Young-diagram inequalities for the SU(4) zigzag ladder with unequal legs

For each n ∈ ℤ, the sites aₙ and bₙ have four states (colours), P swaps two sites, and

H = Σₙ [2 [P(aₙ, bₙ) + P(bₙ, aₙ₊₁)] + 4 P(aₙ, aₙ₊₁) + P(bₙ, bₙ₊₁)].

Bound the ground-state energy per cell, e, in exact rationals.

Bounds and percentage ranges are rounded outwards (lower ends down, upper ends up), but values after ≈ are rounded to the nearest. The gap and percentages come from the printed bounds.

Averaged over n, let x = ⟨P(aₙ, bₙ) + P(bₙ, aₙ₊₁)⟩/2, y = ⟨P(aₙ, aₙ₊₁)⟩ and z = ⟨P(bₙ, bₙ₊₁)⟩, so that e = 4x + 4y + z. A block here is two groups of sites, with one coupling inside each and one between them. The sum P(A) of all swaps in a group equals Σ(column − row) over the boxes of its Young diagram, which has at most four rows and is written by row lengths. The swaps across are P(A; B) = P(A ∪ B) − P(A) − P(B), and α⊗β → γ gives the diagrams of A, B and A ∪ B. A block's lowest level, averaged over its images under the lattice's symmetries, is a linear inequality on the means, and a linear program combines these.

Single bonds give x ≥ −1, y ≥ −1 and z ≥ −1, so e ≥ −4 − 4 − 1 = −9. Such blocks of three or four gain nothing in x, y and z alone.

Blocks of five sites:
- P(a₁, b₁, b₂, a₃; a₂) is least for [211]⊗[1] → [2111], at −5 + 2 = −3, so x + y ≥ −3/2 (the last optimum had −2).
- P(b₁, a₂, a₃, b₃; b₂) is least for [211]⊗[1] → [2111], at −5 + 2 = −3, so x + z ≥ −3/2 (was −2).
Then e = 3(x + y) + (x + z) + y ≥ −9/2 − 3/2 − 1 = −7. An optimal point is x = −1/2, y = −1, z = −1. Such blocks of six gain nothing in x, y and z alone.

Bring in the uncoupled p = ⟨P(aₙ, bₙ₊₁) + P(bₙ, aₙ₊₂)⟩/2, which must cancel in the end:
- P(a₁, b₁, a₃, b₃; a₂, b₂) is least for [211]⊗[2] → [2211], at −5 + 2 − 1 = −4, tied with [22]⊗[11] → [2211], [22]⊗[2] → [222] and [31]⊗[11] → [3111], so x + y + z + p ≥ −2.
- 2P(a₁, b₂; a₂) − P(a₁, b₂) is least for [11]⊗[1] → [111], at 2(−3 + 1) − (−1) = −3, tied with [2]⊗[1] → [21], so 2x + 2y − p ≥ −3.
Then e = (x + y) + (x + y + z + p) + (2x + 2y − p) ≥ −3/2 − 2 − 3 = −13/2 = −6.5. An optimal point is x = −7/8, y = −5/8, z = −1/2, p = 0.

Bring in the uncoupled q = ⟨P(aₙ, aₙ₊₂)⟩, r = ⟨P(bₙ, bₙ₊₂)⟩ and t = ⟨P(aₙ, bₙ₊₂) + P(bₙ, aₙ₊₃)⟩/2, which must cancel in the end:
- 4P(a₁, b₁, b₂, a₃; a₂) − P(a₁, b₁, b₂, a₃) is least for [211]⊗[1] → [2111], at 4(−5 + 2) − (−2) = −10, tied with [31]⊗[1] → [311] and [4]⊗[1] → [41], so 6x + 8y − z − 2p − q ≥ −10.
- 2P(b₁, a₂, b₂, a₃; a₁, b₃) + 3P(b₁, a₂, b₂, a₃) is least for [1111]⊗[11] → [2211], at 2(−5 + 6 + 1) + 3×(−6) = −14, tied with [1111]⊗[2] → [3111] and [211]⊗[2] → [2211], so 13x + 5y + 5z + 7p + 2q + 2r ≥ −14.
- 3P(a₁, b₁, b₃; a₂, b₂, a₃) + P(a₁, b₁, b₃) + 3P(a₂, b₂, a₃) is least for [21]⊗[111] → [2211], at 3(−5 − 0 + 3) + 0 + 3×(−3) = −15, tied with [21]⊗[21] → [2211] and [3]⊗[111] → [3111], so 13x + 6y + 6z + 9p + 3q + r + t ≥ −15.
- −2P(a₁, b₁; b₃) + P(a₁, b₁) is least for [11]⊗[1] → [21], at −2(0 + 1) + (−1) = −3, tied with [2]⊗[1] → [3], so x − 2r − 2t ≥ −3.
- 2P(a₁, a₃; a₂) − P(a₁, a₃) is least for [11]⊗[1] → [111], at 2(−3 + 1) − (−1) = −3, tied with [2]⊗[1] → [21], so 4y − q ≥ −3.
- 2P(b₁, b₃; b₂) − P(b₁, b₃) is least for [11]⊗[1] → [111], at 2(−3 + 1) − (−1) = −3, tied with [2]⊗[1] → [21], so 4z − r ≥ −3.
Then e = (25/163)(6x + 8y − z − 2p − q) + (28/489)(13x + 5y + 5z + 7p + 2q + 2r) + (100/1467)(13x + 6y + 6z + 9p + 3q + r + t) + (346/489)(2x + 2y − p) + (50/1467)(x − 2r − 2t) + (27/163)(4y − q) + (56/489)(4z − r) ≥ −250/163 − 392/489 − 500/489 − 346/163 − 50/489 − 81/163 − 56/163 = −1047/163 ≈ −6.4233. An optimal point is x = −129/163, y = −109/163, z = −95/163, p = 13/163, q = 53/163, r = 109/163, t = 71/163.

All two-group blocks of up to six among seven consecutive sites (ordered a₁, b₁, a₂, …), with 9 unknowns, stay at −1047/163. The uncoupled p, q, r and t were picked with hindsight, by trying subsets of the means in this program's certificate.

From above, take products of antisymmetrized blocks. A swap is −1 inside one, and between blocks its mean is the chance of equal colours. Periods of 1, 2, 3 and 4 cells were searched.
- Single sites, repeated every two cells: give colour 1 to a₁, colour 2 to b₁, colour 3 to a₂ and colour 4 to b₂. Then x = 0, y = 0 and z = 0, so e ≤ 0.
- Pairs, repeated every two cells: antisymmetrize a₁b₁ in colours {1, 2} and a₂b₂ in colours {3, 4}. Then x = (−2×1 + 2×0)/4 = −1/2, y = 0 and z = 0, so e ≤ −2.
- Up to four sites, repeated every two cells: antisymmetrize a₁b₁a₂b₂ in a singlet. Then x = (−3×1 + 1/4)/4 = −11/16, y = (−1 + 1/4)/2 = −3/8 and z = (−1 + 1/4)/2 = −3/8, so e ≤ −37/8 = −4.625.

Numerically, weighted clusters of 8 sites certify e ≥ −5.920 (3 s), and a matrix-product state of bond dimension 32 certifies e ≤ −5.298 (3 s). The gap between the rational bounds −1047/163 and −37/8 is 1.80, about 24% of the best upper bound's depth below the infinite-temperature energy of 2.25. By the numerical bounds, the rational lower bound's own error is 27 to 63% of that gap.

The matrix-product state has x = −0.769, y = −0.482, z = −0.294, p = 0.169, q = 0.375, r = 0.367 and t = 0.208 (uncertified).